Spectral gap of a quantum graph with nine vertices and twelve wires

The wires are AB, AH, AI, BC, CD, DE, DH, EF, FH of length 1; BE, CF, FG of length 3. The Hamiltonian is −d²/dx², with ψ continuous and outgoing slopes that add up to zero at each vertex, so λ₁ = 0. Bound the gap λ₂. How far does it fall when a wire is cut at its midpoint?

Bounds are rounded outwards (lower ones down, upper ones up). Percentages and ratios come from the printed bounds.

Cutting AI or FG disconnects the graph, so rearrangement compares it only with an interval of the same length 18 (Nicaise): λ₂ ≥ π²/324 ≥ 0.0304.

From above, take ψ linear on each wire, with A = −3, B = −3, C = −2, D = −1, E = −1, F = 1, G = 12, H = −1, I = −3.

wire | ℓ | ∫ψ′² | ∫ψ | ∫ψ²
AB | 1 | 0 | −3 | 9
AH | 1 | 4 | −2 | 13/3
AI | 1 | 0 | −3 | 9
BC | 1 | 1 | −5/2 | 19/3
BE | 3 | 4/3 | −6 | 13
CD | 1 | 1 | −3/2 | 7/3
CF | 3 | 3 | −3/2 | 3
DE | 1 | 0 | −1 | 1
DH | 1 | 0 | −1 | 1
EF | 1 | 4 | 0 | 1/3
FG | 3 | 121/3 | 39/2 | 157
FH | 1 | 4 | 0 | 1/3
all | 18 | 176/3 | −2 | 620/3

With its mean removed, λ₂ ≤ (176/3)/(620/3 − (−2)²/18) = 264/929 ≤ 0.2842.

On all such functions, ∫ψ′² − 0.27∫ψ² has the diagonal (2.73, 1.883, 1.883, 2.73, 1.883, 1.947, 0.06333, 2.73, 0.91) and the off-diagonals −1.045 for ℓ = 1 and −0.4683 for ℓ = 3. Of its pivots 2.73, 1.48, 1.15, 1.78, 0.622, −1.98, 0.174, 2.40, 0.119, one is negative, so these functions' gap exceeds 0.27. The rest of a general ψ vanishes at the vertices, adds its energy without a cross term, and costs at least π²/9. By Cauchy–Schwarz, 1/λ₂ ≤ 1/0.27 + 9/π², so λ₂ ≥ 0.2166. Dividing the wires into equal elements, the same two arguments give:

length | nodes | lower | upper | width/upper | time
1 | 15 | 0.2367 | 0.2426 | 2.4% | 2 ms
1/2 | 33 | 0.2375 | 0.2391 | 0.67% | 3 ms
1/4 | 69 | 0.23777 | 0.23814 | 0.16% | 4 ms
1/8 | 141 | 0.237823 | 0.237914 | 0.038% | 10 ms

On a wire of length ℓ, a solution of energy k² is fixed by its end values, which allows an exact count. The number of levels below k² is Σ⌊kℓ/π⌋ plus the number of negative Gaussian pivots of the vertex matrix with diagonal Σ cot kℓ and off-diagonals −1/sin kℓ.

Here every kℓ is below π, so only the pivots count.

k | pivots, A to I | count
0.48768 | 5.66, 3.07, 2.40, 3.76, 1.32, −3.83, 0.372, 3.93, 0.00047 | 1
0.48769 | 5.66, 3.07, 2.40, 3.76, 1.32, −3.83, 0.372, 3.93, −0.00013 | 2

The count alone gives 0.2378317 ≤ λ₂ ≤ 0.2378416, and its lower bound is 7.8 times the first one.

A cut only removes a constraint, so it cannot raise λ₂. The same count is repeated for each wire that lies on a loop.

cut | trial ψ at its vertices | new λ₂ ≥ | new λ₂ ≤ | change of midpoint
CF | −2, 1 | 0.20395 | 0.20396 | −14%
AH | −3, −1 | 0.18571 | 0.18572 | −22%
BE | −3, −1 | 0.22226 | 0.22227 | −6.5%
EF | −1, 1 | 0.18190 | 0.18191 | −24%
FH | 1, −1 | 0.17737 | 0.17738 | −25%
BC | −3, −2 | 0.22289 | 0.22290 | −6.3%
CD | −2, −1 | 0.23266 | 0.23267 | −2.2%
AB | −3, −3 | 0.23486 | 0.23487 | −1.2%
DE | −1, −1 | 0.23158 | 0.23159 | −2.6%
DH | −1, −1 | 0.23490 | 0.23491 | −1.2%

Among these, the largest fall is 25%, for FH.